Slowest relaxation of a stirred mixture of 4 species

N particles react by
2A ⇌ A + C, k = 4 forward, 2 back
A + C ⇌ A + D, k = 1 forward, 2 back
A + C ⇌ 2B, k = 9 forward, 2 back
A + D ⇌ 2D, k = 2 forward, 2 back
2B ⇌ 2D, k = 2 forward, 18 back
B + D ⇌ 2C, k = 8 forward, 6 back
at rates k·nn′/N, or k·n(n − 1)/N for like reactants. Bound the master equation's least nonzero decay rate Δ, over all compositions, as N → ∞.

All bounds are rounded outwards (lower ones down, upper ones up). The percentage width comes from the printed bounds.

Write dp/dt = −Hp/N. Detailed balance holds at A:B:C:D = 1:3:2:1, so H is similar to a sum of positive terms hᵢⱼ, one for each pair of particles. Two particles: H = [[8,−2,0,0,0], [−8,12,−2,−4,0], [0,−1,4,0,−4], [0,−9,0,8,−36], [0,0,−2,−4,40]] on AA,AC,AD,BB,DD; H = [[8,−12], [−8,12]] on BD,CC; and H = 0 on any other pair. So a pair term has norm at most 44.306.

Upper bounds. The fractions obey a′ = −4a² − 7ac − 2ad + 2b² + 2d², b′ = 18ac − 8b² − 8bd + 6c² + 36d², c′ = 4a² − 12ac + 2ad + 2b² + 16bd − 12c², d′ = ac + 4b² − 8bd + 6c² − 38d². Near an equilibrium, linear observables are eigenfunctions up to an error of order 1/√N, so each nonzero eigenvalue x of the linearized dynamics is at least Δ. Its matrix is minus the Jacobian. For example, by composition A:B:C:D,
1:3:2:1 has [[24,−12,7,−2], [−36,56,−42,−48], [14,−28,60,−50], [−2,−16,−25,100]]/7, x(49x³ − 1680x² + 16416x − 35120) = 0, so Δ ≤ 2.958.

Lower bounds. H² sums products of pair terms that coincide (≥ 0), share one particle (T) or are disjoint (R ≥ 0). If T + tR ≥ κH for n particles and some fixed t, averaging over the n-subsets of N particles gives T + tR(n − 3)/(N − 3) ≥ κH(N − 2)/(n − 2). For large N the left side is at most H², so Δ ≥ κ/(n − 2). For n = 3, κ is the least generalized eigenvalue away from the zero mode. On the classes of connected states on which H acts:
the 18 states connected to AAA: κ = −19.05
BCD,CCC: H = [[8,−36], [−8,36]], T = [[192,−864], [−192,864]], κ = 24
That proves nothing.

Lower bounds on Δ as n grows. Knabe's version uses only the n-particle gap ε and the pair term's norm, and the other columns are κ/(n − 2):
n | largest matrix | gap ε of H ≥ | Knabe (ε − 44.306)/(n − 2) | t = 0 | t = 1 | t = 100 | seconds
3 | 18 | 0.5087 | none | fails (≈ −19) | fails (≈ −19) | fails (≈ −19) | 0.01
4 | 35 | 1.615 | none | fails (≈ −13) | fails (≈ −9.5) | fails (≈ −5.7) | 0.02
5 | 56 | 3.592 | none | fails (≈ −7.4) | fails (≈ −4.4) | 2.19 | 0.03
7 | 120 | 8.94 | none | fails (≈ −3.2) | fails (≈ −0.71) | 2.880 | 0.05
10 | 286 | 20.14 | none | fails (≈ −1.4) | 1.04 | 2.917 | 0.3

So 2.917 ≤ Δ ≤ 2.958, a width of 1.4% of the upper bound. A worst state (uncertified) at n = 10, t = 100 has mean composition 21:39:27:13%, against 14:43:29:14% for the best equilibrium above.